Exactly solvable pieces for the spin-1 Heisenberg model on the pendant-spin tungsten carbide net, J = (1, 1)

Spins 1 sit on the infinite tungsten carbide net with one extra site hanging from every site. Its 3D cell has four sites (A1, A2, B1, B2), and A2(−1,0,0) is A2 shifted by (−1,0,0) cells. Each cell's eight bonds form two symmetry classes:
class 1, J₁ = 1: A1–A2, A1–A2(−1,0,0), A1–A2(0,1,0), A1–A2(0,0,1), A1–A2(−1,0,1), A1–A2(0,1,1) (making a connected net)
class 2, J₂ = 1: A1–B1, A2–B2 (to the pendant sites, making dimers)
H = Σ J Sᵢ·Sⱼ counts each bond once, with ħ = 1. Bound the ground-state energy per site, e.

Decimal bounds are rounded outwards (lower ones down, upper ones up). Gaps and percentages come from the printed numbers.

Let cₖ be the mean of ⟨S·S⟩ over class k. The classes have 3/2 and 1/2 bonds per site, so e = (3/2)c₁ + (1/2)c₂. An operator inequality on a small piece, averaged over its symmetry copies, constrains c₁ and c₂ in any state. Minimizing e under such constraints gives a lower bound. A piece's sites are numbered as listed, and a sum of spins shares its letter with its quantum number.

Single bonds allow −2 ≤ c₁, c₂ ≤ 1, so e ≥ −4, with the optimum c = (−2, −2).

Stars.
(a) On the four-arm star {A1, A2, B1, A2(−1,0,0), A2(0,1,0)}, K = S₂+S₃+S₄+S₅ and T = S₁+K give S₁·K = (1/2)T(T+1) − (1/2)K(K+1) − 1, with minimum −5 at (K, T) = (4, 3) (next −4 at (3, 2), then −3 at (2, 1)). Its bonds 1–2, 1–4, 1–5 (class 1) and 1–3 (class 2) give 3c₁ + c₂ ≥ −5, which the last optimum's −8 violates.
By (a), e = (1/2)(3c₁ + c₂) ≥ −5/2, now at c = (−1, −2).

Complete multipartite pieces.
(b) On the complete bipartite graph of 2 + 3 sites {A1, A1(0,0,1), A2(0,0,1), A2(−1,0,1), A2(0,1,1)}, K = S₁+S₂, L = S₃+S₄+S₅ and T = K+L give K·L = (1/2)T(T+1) − (1/2)L(L+1) − (1/2)K(K+1), with minimum −8 at (K, L, T) = (2, 3, 1) (next −6 at (2, 2, 0) and (2, 3, 2)). Its six bonds of class 1 give 6c₁ ≥ −8, which the last optimum's −6 satisfies.
They gain nothing, as c = (−1, −2) still satisfies the one inequality kept for these pieces.

Trial states give upper bounds.
Put A2 and B1 down and A1 and B2 up in every cell. Then 6 of 6 and 2 of 2 bonds are antiparallel, so c = (−1, −1) and e ≤ −2.
On each antiparallel bond, with i up and j down, now apply exp(−2iθ SˣᵢSʸⱼ), and write s = sin θ, u = cos θ. These gates commute, and a partner of spin S shortens a site's mean spin by u^(2S). Summing 2S over a site's partners gives m = 14 (A1, A2) and 2 (B1, B2). With g = uᵐ⁻¹, a gated bond's ⟨S·S⟩ is multiplied by gᵢgⱼ + s(gᵢ + gⱼ):
  c₁ = −u²⁶ − 2su¹³
  c₂ = −u¹⁴ − su − su¹³
At s = 0.08, c ≈ (−1.0734, −1.1125) and e ≤ −2.1663.

Each row keeps the pieces above it, except in the last column. Gaps run from the exact fractions above to the −2.1663 of the gated state, relative to its magnitude.
pieces added | inequalities kept for these pieces (the strongest for each left side) | e ≥ | gap | e ≥ from these and single bonds
single bonds | 4 | −4.0000 | 85% | −4.0000
stars | 5 | −2.5000 | 15% | −2.5000
complete multipartite pieces | 1 | −2.5000 | 15% | −3.0000
The last column also rests on:
  for complete multipartite pieces, e = (1/2)c₂ + (1/4)(6c₁) ≥ −1 − 2 = −3
Of the inequalities kept in all rows together, four aren't printed above, as no bound in the table needs them.

So −2.5000 ≤ e ≤ −2.1663. With e ≤ −2.1663, the inequalities above force −1.334 ≤ c₁ ≤ −0.777; c₂ ≤ −0.332.

Varying J₂ alone also uses:
  6c₁ ≥ −7, from equal weights on the six-arm star {A1, A2, A2(−1,0,0), A2(0,1,0), A2(0,0,1), A2(−1,0,1), A2(0,1,1)}
  6c₁ + c₂ ≥ −8, from equal weights on the seven-arm star {A1, A2, B1, A2(−1,0,0), A2(0,1,0), A2(0,0,1), A2(−1,0,1), A2(0,1,1)}
The bound is then a broken line:
J₂ | optimal c | e ≥
0 to 1/2 | (−7/6, −1) | −7/4 − (1/2)J₂
1/2 to 2 | (−1, −2) | −3/2 − J₂